Which excitation classes a density-matrix bound needs: H₃SiBr, (6e, 6o)

The model geometry is C3v, with these bond lengths in Å: Si–Br 2.22; each Si–H 1.49. Angle: H1–Si–H2 110°. H is the Coulomb Hamiltonian of 6 electrons in the 6 natural orbitals of a ¹A′ CASSCF/cc-pVDZ solution, with 23 inner orbitals (17 a′, 6 a″) kept full. This finite model is defined by its integrals in double precision, and its lower bounds say nothing about the continuum.

Orbitals (Cs labels; main atomic weights):
1 (a′): σ(Si–H); H 1s 48%, Si 3s 40%
2 (a′): σ(Si–H1); Si 3p 39%, H1 1s 39%
3 (a″): σ(Si–H2, Si–H3); H2/H3 1s 58%, Si 3p 39%
4 (a′): σ*(Si–H); H 1s 49%, Si 3s 43%
5 (a′): σ*(Si–H1); Si 3p 51%, H1 1s 26%
6 (a″): σ*(Si–H2, Si–H3); Si 3p 51%, H2/H3 1s 40%

The determinant Φ with occupations |222000⟩ lies at −2863.1016 hartree. E is H's lowest singlet eigenvalue, in millihartree (mEh) from there, and −E will be called the correlation energy. If operators are sorted by whether each index is filled or empty in Φ, which classes tighten the lower bound?

Energy bounds are rounded outwards (lower ones down, upper ones up). The gaps and percentages that follow come from the printed numbers.

⟨H⟩ is linear in the one- and two-electron density matrices (the moments), so its minimum under conditions that every state obeys is a lower bound, here certified in interval arithmetic. The minimizing moments are called the optimum. With annihilators a, occupations n = a†a and their total N, ⟨B†B⟩ ≥ 0 for any linear combination B of monomials aa (D), a†a† (Q) or a†a (G). For aaa (T1) or a†aa (T2), the three-electron terms cancel in ⟨B†B + BB†⟩ ≥ 0. The moments are spin-invariant, and obey the sum rules ⟨X(N − 6)⟩ = ⟨XS_z⟩ = 0 for X = 1 or a†a.

Full CI (95 ¹A′ functions) gives a state Ψ with the leading weights |222000⟩ 0.970, |112110⟩ 0.0043, |121101⟩ 0.0043, |202020⟩ 0.0027, |220002⟩ 0.0027, |211101⟩ 0.0026 and occupations 1.985, 1.977, 1.977, 0.027, 0.017, 0.017. Ψ proves E ≤ −42.1053 and is numerically exact, so a lower bound's gap to that is its own slack. DQG gives E ≥ −45.32 in 0.08 s, a gap of 3.2147 mEh, or 7.6% of the correlation energy.

Write o for an annihilator on the filled orbitals 1, 2 and 3, and v for one on the empty 4, 5 and 6. The column Φ has ⟨B†B⟩, or ⟨B†B + BB†⟩, in Φ for a monomial B on distinct spin orbitals. Moments are uncertified. Barring one class of monomials from the B of DQG gives:
class | monomials | Φ | E ≥ without it | factor on the gap
oo (D) | C(6,2) = 15 | 1 | −46.07 | ×1.23
ov (D) | 6×6 = 36 | 0 | −45.79 | ×1.15
vv (D) | C(6,2) = 15 | 0 | −46.10 | ×1.24
o†o† (Q) | C(6,2) = 15 | 0 | −46.45 | ×1.35
o†v† (Q) | 6×6 = 36 | 0 | −45.70 | ×1.12
v†v† (Q) | C(6,2) = 15 | 1 | −46.37 | ×1.33
o†o (G) | 6×6 = 36 | 0 | −46.80 | ×1.46
o†v (G) | 6×6 = 36 | 0 | −63.2 | ×6.56
v†o (G) | 6×6 = 36 | 1 | −63.2 | ×6.56
v†v (G) | 6×6 = 36 | 0 | −47.24 | ×1.60

Without vv, the optimum violates D, for example on orbitals 1 [σ(Si–H)], 2 [σ(Si–H1)] and 5 [σ*(Si–H1)]. Take B₁ = a₁↓a₁↑, B₂ = a₂↓a₂↑ and B₃ = a₅↓a₅↑.
rounded mean of | Ψ | optimum
B₁†B₁ = n₁↑n₁↓ | 0.9878 | 0.9890
B₂†B₂ = n₂↑n₂↓ | 0.9843 | 0.9855
B₃†B₃ = n₅↑n₅↓ | 0.0038 | 0.0045
B₁†B₂ = a†₁↑a†₁↓a₂↓a₂↑ | 0.0033 | 0.0047
B₁†B₃ = a†₁↑a†₁↓a₅↓a₅↑ | −0.0221 | −0.0509
B₂†B₃ = a†₂↑a†₂↓a₅↓a₅↑ | −0.0526 | −0.0618
For B = B₁ + B₂ + 14B₃, the last column gives ⟨B†B⟩ = 0.9890 + 0.9855 + 196×0.0045 + 2×0.0047 − 28×0.0509 − 28×0.0618 = −0.2897, against 0.6319 in Ψ.

Without o†o†, the optimum violates Q, for example on orbitals 2 [σ(Si–H1)], 3 [σ(Si–H2, Si–H3)] and 4 [σ*(Si–H)]. Take B₁ = a†₄↑a†₄↓, B₂ = a†₃↑a†₃↓ and B₃ = a†₂↑a†₂↓.
rounded mean of | Ψ | optimum
B₁†B₁ = (1−n₄↑)(1−n₄↓) = 1 − n₄↑ − n₄↓ + n₄↑n₄↓ | 0.9798 | 0.9788
B₂†B₂ = (1−n₃↑)(1−n₃↓) = 1 − n₃↑ − n₃↓ + n₃↑n₃↓ | 0.0068 | 0.0056
B₃†B₃ = (1−n₂↑)(1−n₂↓) = 1 − n₂↑ − n₂↓ + n₂↑n₂↓ | 0.0068 | 0.0056
B₁†B₂ = a₄↓a₄↑a†₃↑a†₃↓ = a†₃↑a†₃↓a₄↓a₄↑ | −0.0490 | −0.0446
B₁†B₃ = a₄↓a₄↑a†₂↑a†₂↓ = a†₂↑a†₂↓a₄↓a₄↑ | −0.0490 | −0.0446
B₂†B₃ = a₃↓a₃↑a†₂↑a†₂↓ = a†₂↑a†₂↓a₃↓a₃↑ | 0.0028 | −0.0052
For B = B₁ + 7B₂ + 7B₃, the last column gives ⟨B†B⟩ = 0.9788 + 49×0.0056 + 49×0.0056 − 14×0.0446 − 14×0.0446 − 98×0.0052 = −0.2308, against 0.5486 in Ψ.

Without o†v, the optimum violates G, for example on orbitals 1 [σ(Si–H)], 2 [σ(Si–H1)], 3 [σ(Si–H2, Si–H3)], 4 [σ*(Si–H)], 5 [σ*(Si–H1)] and 6 [σ*(Si–H2, Si–H3)]. Take B₁ = a†₆↑a₃↑, B₂ = a†₄↑a₁↑ and B₃ = a†₂↑a₅↑.
rounded mean of | Ψ | optimum
B₁†B₁ = n₃↑(1−n₆↑) = n₃↑ − n₃↑n₆↑ | 0.986 | 0.986
B₂†B₂ = n₁↑(1−n₄↑) = n₁↑ − n₁↑n₄↑ | 0.983 | 0.986
B₃†B₃ = (1−n₂↑)n₅↑ = n₅↑ − n₂↑n₅↑ | 0.005 | 0.014
B₁†B₂ = a†₃↑a₆↑a†₄↑a₁↑ = −a†₃↑a†₄↑a₆↑a₁↑ | −0.004 | 0.000
B₁†B₃ = a†₃↑a₆↑a†₂↑a₅↑ = a†₂↑a†₃↑a₆↑a₅↑ | −0.002 | −0.119
B₂†B₃ = a†₁↑a₄↑a†₂↑a₅↑ = a†₁↑a†₂↑a₅↑a₄↑ | −0.004 | −0.119
For B = B₁ + B₂ + 6B₃, the last column gives ⟨B†B⟩ = 0.986 + 0.986 + 36×0.014 + 2×0.000 − 12×0.119 − 12×0.119 = −0.380, against 2.069 in Ψ.

Now add one three-index class to DQG. An eigenvalue is the least value of a condition's mean square over B with coefficients of norm 1, here at the DQG optimum (– if above −10⁻⁵).
class | monomials | Φ | eigenvalue | E ≥ | gap closed
ooo (T1) | C(6,3) = 20 | 1 | – | −45.32 | 0%
oov (T1) | C(6,2)×6 = 90 | 0 | −0.0019 | −43.832 | 46%
ovv (T1) | 6×C(6,2) = 90 | 0 | −0.0017 | −43.832 | 46%
vvv (T1) | C(6,3) = 20 | 1 | – | −45.32 | 0%
o†oo (T2) | 6×C(6,2) = 90 | 0 | −0.00029 | −45.31 | 0.3%
o†ov (T2) | 6×6×6 = 216 | 0 | −0.0019 | −43.864 | 45%
o†vv (T2) | 6×C(6,2) = 90 | 1 | – | −45.32 | 0%
v†oo (T2) | 6×C(6,2) = 90 | 1 | – | −45.32 | 0%
v†ov (T2) | 6×6×6 = 216 | 0 | −0.0019 | −43.818 | 47%
v†vv (T2) | 6×C(6,2) = 90 | 0 | −0.0011 | −45.24 | 2.5%

Within v†ov, the DQG optimum violates T2, for example on orbitals 1 [σ(Si–H)], 2 [σ(Si–H1)], 4 [σ*(Si–H)] and 5 [σ*(Si–H1)]. Take B₁ = a†₅↓a₄↑a₂↑, B₂ = a†₄↓a₅↑a₁↑ and B₃ = a†₅↓a₅↑a₂↑, with {B₁†, B₂} = 0 (braces are anticommutators).
rounded mean of | Ψ | DQG
{B₁†, B₁} = n₂↑n₄↑(1−n₅↓) + (1−n₂↑)(1−n₄↑)n₅↓ = n₅↓ + n₂↑n₄↑ − n₂↑n₅↓ − n₄↑n₅↓ | 0.0099 | 0.0088
{B₂†, B₂} = n₁↑(1−n₄↓)n₅↑ + (1−n₁↑)n₄↓(1−n₅↑) | 0.0063 | 0.0038
{B₃†, B₃} = n₂↑n₅↑(1−n₅↓) + (1−n₂↑)(1−n₅↑)n₅↓ | 0.0042 | 0.0029
{B₁†, B₃} = [n₂↑(1−n₅↓) − (1−n₂↑)n₅↓]a†₄↑a₅↑ = (n₂↑ − n₅↓)a†₄↑a₅↑ | −0.0042 | −0.0032
{B₂†, B₃} = −[n₅↑ + (1−n₅↑)]a†₁↑a†₅↓a₄↓a₂↑ = −a†₁↑a†₅↓a₄↓a₂↑ | 0.0034 | 0.0032
For B = B₁ − 2B₂ + 3B₃, the last column gives ⟨B†B + BB†⟩ = 0.0088 + 4×0.0038 + 9×0.0029 − 6×0.0032 − 12×0.0032 = −0.0075, against 0.0069 in Ψ. Alone, this 3×3 block gives E ≥ −45.28, closing 1.2% of the gap.

Two classes in the same B also bring their cross terms. The best six of the 21 pairs within T1 or T2:
pair | their separate shares | E ≥ | gap closed
o†vv with v†ov | 0% and 47% | −42.681 | 82%
ovv with ooo | 46% and 0% | −42.715 | 81%
o†ov with v†oo | 45% and 0% | −42.838 | 77%
oov with vvv | 46% and 0% | −42.907 | 75%
oov with ovv | 46% and 46% | −43.399 | 60%
o†oo with v†ov | 0.3% and 47% | −43.493 | 57%

Across o†vv and v†ov, the DQG optimum violates T2, for example on orbitals 2 [σ(Si–H1)], 3 [σ(Si–H2, Si–H3)], 4 [σ*(Si–H)], 5 [σ*(Si–H1)] and 6 [σ*(Si–H2, Si–H3)]. Take B₁ = a†₂↑a₆↑a₄↑, B₂ = a†₄↓a₅↑a₃↓, B₃ = a†₄↓a₆↑a₂↓ and B₄ = a†₆↓a₄↑a₂↓, with {B₁†, B₂} = {B₂†, B₄} = 0.
rounded mean of | Ψ | DQG
{B₁†, B₁} = (1−n₂↑)n₄↑n₆↑ + n₂↑(1−n₄↑)(1−n₆↑) = n₂↑ − n₂↑n₄↑ − n₂↑n₆↑ + n₄↑n₆↑ | 0.9736 | 0.9767
{B₂†, B₂} = n₃↓(1−n₄↓)n₅↑ + (1−n₃↓)n₄↓(1−n₅↑) | 0.0081 | 0.0076
{B₃†, B₃} = n₂↓(1−n₄↓)n₆↑ + (1−n₂↓)n₄↓(1−n₆↑) | 0.0081 | 0.0076
{B₄†, B₄} = n₂↓n₄↑(1−n₆↓) + (1−n₂↓)(1−n₄↑)n₆↓ | 0.0062 | 0.0043
{B₁†, B₃} = [n₆↑ + (1−n₆↑)]a†₄↑a†₄↓a₂↓a₂↑ = a†₄↑a†₄↓a₂↓a₂↑ | −0.0490 | −0.0530
{B₁†, B₄} = −[n₄↑ + (1−n₄↑)]a†₆↑a†₆↓a₂↓a₂↑ = −a†₆↑a†₆↓a₂↓a₂↑ | 0.0154 | 0.0058
{B₂†, B₃} = [(1−n₄↓) + n₄↓]a†₃↓a†₅↑a₆↑a₂↓ = a†₃↓a†₅↑a₆↑a₂↓ | 0.0023 | 0.0039
{B₃†, B₄} = −[n₂↓ + (1−n₂↓)]a†₆↑a†₆↓a₄↓a₄↑ = −a†₆↑a†₆↓a₄↓a₄↑ | −0.0042 | −0.0047
For B = B₁ − 7B₂ + 14B₃ + 12B₄, the last column gives ⟨B†B + BB†⟩ = 0.9767 + 49×0.0076 + 196×0.0076 + 144×0.0043 − 28×0.0530 + 24×0.0058 − 196×0.0039 − 336×0.0047 = −0.2305, against 0.9865 in Ψ. Alone, this 4×4 block gives E ≥ −45.27, closing 1.6% of the gap.

Across ovv and ooo, the DQG optimum violates T1, for example on orbitals 2 [σ(Si–H1)], 3 [σ(Si–H2, Si–H3)], 4 [σ*(Si–H)] and 5 [σ*(Si–H1)]. Take B₁ = a₃↓a₃↑a₂↑, B₂ = a₄↓a₄↑a₂↑ and B₃ = a₅↓a₅↑a₂↑.
rounded mean of | Ψ | DQG
{B₁†, B₁} = n₂↑n₃↑n₃↓ + (1−n₂↑)(1−n₃↑)(1−n₃↓) = 1 − n₂↑ − n₃↑ − n₃↓ + n₂↑n₃↑ + n₂↑n₃↓ + n₃↑n₃↓ | 0.9753 | 0.9796
{B₂†, B₂} = n₂↑n₄↑n₄↓ + (1−n₂↑)(1−n₄↑)(1−n₄↓) | 0.0078 | 0.0055
{B₃†, B₃} = n₂↑n₅↑n₅↓ + (1−n₂↑)(1−n₅↑)(1−n₅↓) | 0.0049 | 0.0037
{B₁†, B₂} = [n₂↑ + (1−n₂↑)]a†₃↑a†₃↓a₄↓a₄↑ = a†₃↑a†₃↓a₄↓a₄↑ | −0.0490 | −0.0530
{B₁†, B₃} = [n₂↑ + (1−n₂↑)]a†₃↑a†₃↓a₅↓a₅↑ = a†₃↑a†₃↓a₅↓a₅↑ | −0.0154 | −0.0058
{B₂†, B₃} = [n₂↑ + (1−n₂↑)]a†₄↑a†₄↓a₅↓a₅↑ = a†₄↑a†₄↓a₅↓a₅↑ | 0.0042 | 0.0047
For B = B₁ + 13B₂ − 12B₃, the last column gives ⟨B†B + BB†⟩ = 0.9796 + 169×0.0055 + 144×0.0037 − 26×0.0530 + 24×0.0058 − 312×0.0047 = −0.2633, against 0.7843 in Ψ. Alone, this 3×3 block gives E ≥ −45.27, closing 1.6% of the gap.

From the best pair, classes are added according to the eigenvalue that they expose at the last optimum.
added | eigenvalue | spin-adapted operators | E ≥ | gap over −E | DQG gap closed | seconds
o†vv, v†ov | −0.0035 | 117 | −42.681 | 1.4% | 82% | 0.1
o†oo | −0.00090 | 153 | −42.455 | 0.83% | 89% | 0.2
o†ov | −0.00028 | 234 | −42.2496 | 0.34% | 96% | 0.4
v†vv | −0.00004 | 270 | −42.1573 | 0.12% | 98% | 0.5
v†oo | −0.00003 | 306 | −42.1170 | 0.028% | 99.6% | 0.6
ooo, oov, ovv, vvv | not calculated | 396 | −42.1169 | 0.028% | 99.6% | 0.7

With 30% of the operators, o†vv and v†ov bring 82% of what all of T1 and T2 bring.